A Delsarte–Yudin test of the 2-element subsets of 13 objects with all antipodes as a ground state of 1/r⁶ on S¹¹

N = 156 classical particles lie on the unit sphere in ℝ¹², and r is the chord between two. The energy E sums 1/r⁶ over all 12090 pairs, and E₀ is its minimum. The candidate is the vectors in ℝ¹³ with 2 entries 11 and 11 entries −2, normalized, in the hyperplane of zero sum, together with their negatives.

Bounds are rounded outwards (lower ones down, upper ones up). Unlike other decimals, differences from a bound (also as percentages) use its printed value.

Each has squared length 286. Moving j of the positive entries, in C(2, j) C(11, j) ways, lowers the dot product by 169j, so the inner product of the unit vectors is 1 − (13/22)j. The negatives repeat each count with the opposite sign.

With t = x·y = 1 − r²/2, a pair has f(t) = 1/(2 − 2t)³. The zonal polynomials of S¹¹ are P₁ = t, P₂ = (12t² − 1)/11, P₃ = (14t³ − 3t)/11, P₄ = (224t⁴ − 84t² + 3)/143, P₅ = (288t⁵ − 160t³ + 15t)/143, … Decimals are calculated from unrounded values, and then rounded.
t | partners n | f | P₂ | P₃ | P₄ | P₅
−1 | 1 | 1/64 | 1 | −1 | 1 | −1
−9/22 | 22 | 1331/29791 | 122/1331 | 1431/58564 | −5388/161051 | 37611/3543122
−2/11 | 55 | 1331/17576 | −73/1331 | 614/14641 | 527/161051 | −0.012747
2/11 | 55 | 1331/5832 | −73/1331 | −614/14641 | 527/161051 | 22582/1771561
9/22 | 22 | 1331/2197 | 122/1331 | −1431/58564 | −5388/161051 | −0.010615
So E/N = ½ Σ n f = 15.52203. The candidate's structure factors S_k = 1 + Σ n P_k are S₁ = 0, S₂ = 0, S₃ = 0, S₄ = 13000/14641, S₅ = 0, so it's a 3-design. Any configuration's S_k are sums of squares, and for h = Σ c_k P_k,
2E/N = 156c₀ − h(1) + Σ n (f − h) + Σ_(k≥1) c_k S_k.
A bound needs h ≤ f and c₁, c₂, … ≥ 0.

In an ideal 4-design, the 155 partners would have Σt = −1, Σt² = 12, Σt³ = −1, Σt⁴ = 25/14. Radau quadrature puts them at −1 and the roots of 14t² − 1, that is at −1, −0.2673, 0.2673, with weights 1, 77, 77. Let h touch f nearby. The divided differences of f at −1, −1/4, −1/4, 1/4, 1/4 are
order 0: 1/64, 8/125, 8/125, 8/27, 8/27
order 1: 129/2000, 96/625, 1568/3375, 32/27
order 2: 297/2500, 10496/16875, 4864/3375
order 3: 6793/16875, 1024/625
order 4: 16684/16875
Newton's products expand as
t + 1 = 1 + P₁
(t + 1)(t + 1/4) = 1/3 + (5/4) P₁ + (11/12) P₂
(t + 1)(t + 1/4)² = 3/16 + (87/112) P₁ + (11/8) P₂ + (11/14) P₃
(t + 1)(t + 1/4)²(t − 1/4) = 1/56 + (85/448) P₁ + (33/64) P₂ + (55/56) P₃ + (143/224) P₄
So h = 0.2128578 + (84256/118125) P₁ + (79123/67500) P₂ + (5632/4375) P₃ + (596453/945000) P₄. The slack f − h = (4/16875)(t + 1)(t + 1/4)²(t − 1/4)²(5901 − 9772t + 4171t²)/(1 − t)³ is nonnegative on [−1, 1). Hence E₀/N ≥ (156c₀ − h(1))/2 ≈ (156 × 0.2128578 − 867631/216000)/2, and
14.594 ≤ E₀/N ≤ 15.523.

These bounds differ by 0.929, which is 14% of the 6.62 saved over random positions. Of the slack, 6.9% comes from t = −9/22, 2.4% from t = −2/11, 5.6% from t = 2/11, 54.9% from t = 9/22 and 30.2% from S₄. The candidate is not a ground state: numerical descent reaches a verified E/N ≤ 14.861, which is below the candidate's E/N by 0.661, or 71% of the gap. So 14.594 ≤ E₀/N ≤ 14.861.

Lower degrees give 9.5 (degree 1, contacts at −0.006), 11.3 (degree 2, contacts at −1, 0.071) and 14.2 (degree 3, contacts at −0.318, 0.242).